Bounds on the spin states of a ligand-bridged chain of four spin-1/2 ions, with an extra electron

The cluster has seven orbitals and 11 electrons, with model parameters in eV:
- ions A, B, C and D: orbital d₁ at ε = 0; U = 5
- ligands L, M and P: orbital p at ε = 0; no interaction
Each atom has Σ εᵢnᵢ + U Σ nᵢ↑nᵢ↓. The hopping −t Σσ (c†ᵢσ cⱼσ + h.c.) has t = 1.5 for A(d₁)–L(p), B(d₁)–L(p), B(d₁)–M(p), C(d₁)–M(p), C(d₁)–P(p) and D(d₁)–P(p).

E(S) is this finite model's lowest energy with total spin S, measured from 5 eV, the rounded minimum without hopping. Which spin is lowest, and how much of the Hilbert space does a proof need?

Bounds are rounded outwards (lower ones down, upper ones up, after a tiny safety margin that can shift even round values). Differences and percentages come from the printed numbers.

Write n(s) for an atom with n electrons and spin s. The atomic multiplets used below are
- A, B, C and D: 0(0) at 0; 1(1/2) at 0; 2(0) at 5
- L, M and P: 0 for any filling

Sort the states of spin S into classes by the multiplet on each atom, merging classes that differ by a symmetry of the bond pattern. If a state's parts have lengths xₖ, then ⟨H⟩ ≥ Σ fₖxₖ² − 2Σ τₖₗxₖxₗ, where fₖ is class k's atomic energy and τₖₗ, for l < k, is the norm of the hopping between two classes. So this comparison matrix's lowest eigenvalue bounds E(S) from below. The matrix has 40 classes for S = 1/2 and 19 classes for S = 3/2, of which the table lists the main ones.

class | A L B M C P D | f | τ to earlier rows, S = 1/2 | τ to earlier rows, S = 3/2 | x² at the bound, S = 1/2 | true weight
1 | 1(1/2) 2(0) 2(0) 2(0) 1(1/2) 2(0) 1(1/2) | 0 | – | – | 0.222 | 0.247
2 | 2(0) 2(0) 1(1/2) 2(0) 1(1/2) 2(0) 1(1/2) | 0 | – | – | 0.367 | 0.363
3 | 1(1/2) 2(0) 2(0) 1(1/2) 2(0) 2(0) 1(1/2) | 5 | 2.12 to 1 | 2.12 to 1 | 0.026 | 0.029
4 | 1(1/2) 2(0) 2(0) 2(0) 2(0) 1(1/2) 1(1/2) | 5 | 1.50 to 1 | 1.50 to 1 | 0.019 | 0.020
5 | 2(0) 1(1/2) 1(1/2) 2(0) 2(0) 2(0) 1(1/2) | 5 | 1.50 to 1 | 1.50 to 1 | 0.034 | 0.034
6 | 2(0) 1(1/2) 2(0) 2(0) 1(1/2) 2(0) 1(1/2) | 5 | 1.50 to 1, 1.50 to 2 | 1.50 to 1, 1.50 to 2 | 0.073 | 0.076
7 | 2(0) 2(0) 0(0) 2(0) 2(0) 2(0) 1(1/2) | 5 | 2.12 to 5 | no such state | 0.015 | 0.012
8 | 2(0) 2(0) 1(1/2) 1(1/2) 2(0) 2(0) 1(1/2) | 5 | 1.50 to 2, 2.12 to 7 | 1.50 to 2 | 0.044 | 0.040
9 | 2(0) 2(0) 1(1/2) 2(0) 0(0) 2(0) 2(0) | 5 | – | no such state | 0.009 | 0.008
10 | 2(0) 2(0) 1(1/2) 2(0) 1(1/2) 1(1/2) 2(0) | 5 | 1.50 to 2, 2.12 to 9 | 1.50 to 2 | 0.046 | 0.042
11 | 2(0) 2(0) 1(1/2) 2(0) 2(0) 1(1/2) 1(1/2) | 5 | 1.50 to 2 | 1.50 to 2 | 0.033 | 0.031
12 | 2(0) 2(0) 2(0) 1(1/2) 1(1/2) 2(0) 1(1/2) | 5 | 1.50 to 2 | 1.50 to 2 | 0.032 | 0.028
13 | 2(0) 1(1/2) 2(0) 1(1/2) 2(0) 2(0) 1(1/2) | 10 | 2.12 to 3, 1.50 to 5, 1.50 to 6, 1.50 to 8 | 2.12 to 3, 1.50 to 5, 1.50 to 6, 1.50 to 8 | 0.013 | 0.013
14 | 2(0) 1(1/2) 2(0) 2(0) 1(1/2) 1(1/2) 2(0) | 10 | 1.50 to 5, 1.50 to 6, 1.50 to 10 | 1.50 to 5, 1.50 to 6, 1.50 to 10 | 0.010 | 0.010
the rest | … | … | … | … | 0.057 | 0.047

With their entries unrounded, the whole matrices' lowest eigenvalues are at least −2.615 and −2.263. Next, keep all states below a cut in f. Alone they give an upper bound. Keeping their coupling to the rest, whose own block is replaced by floors from its comparison matrix, gives a lower bound. For S = 1/2 the cuts keep 8 and 56 of 112 states. The last row is a verified diagonalization, and the others took 0.4 s in all.

method | E(1/2) | E(3/2)
classes by charge alone | ≥ −2.615 | ≥ −2.263
classes by multiplet | ≥ −2.615 | ≥ −2.263
cut at 1 eV | [−2.615, 0.001] | [−2.263, 0.001]
cut at 6 eV | [−2.615, −2.028] | [−2.263, −1.944]
all states | [−2.5356, −2.5355] | [−2.2623, −2.2622]

For S = 1/2 the multiplet bound misses the last row's upper end by 0.0795 eV, or 3.1% of |E(1/2)|, which measures the gain from hopping. Making the true state's couplings between classes all negative changes nothing, so the slack comes from its parts not attaining the norms and floors. The ground state is a doublet, and the quartet is 273.2 to 273.4 meV higher. Given its upper bound, the rows down to classes by charge alone already exclude the other spin shown.

With every hopping scaled, the bound by multiplet and a numerical eigenvector give these brackets.

factor | E(1/2) | E(3/2) | width/|E(1/2)|
0.25 | [−0.16845, −0.16790] | [−0.16631, −0.16630] | 0.33%
0.5 | [−0.6704, −0.6626] | [−0.63916, −0.63915] | 1.2%
1.5 | [−5.523, −5.310] | [−4.43355, −4.43354] | 4.0%
2 | [−8.935, −8.582] | [−6.89980, −6.89979] | 4.1%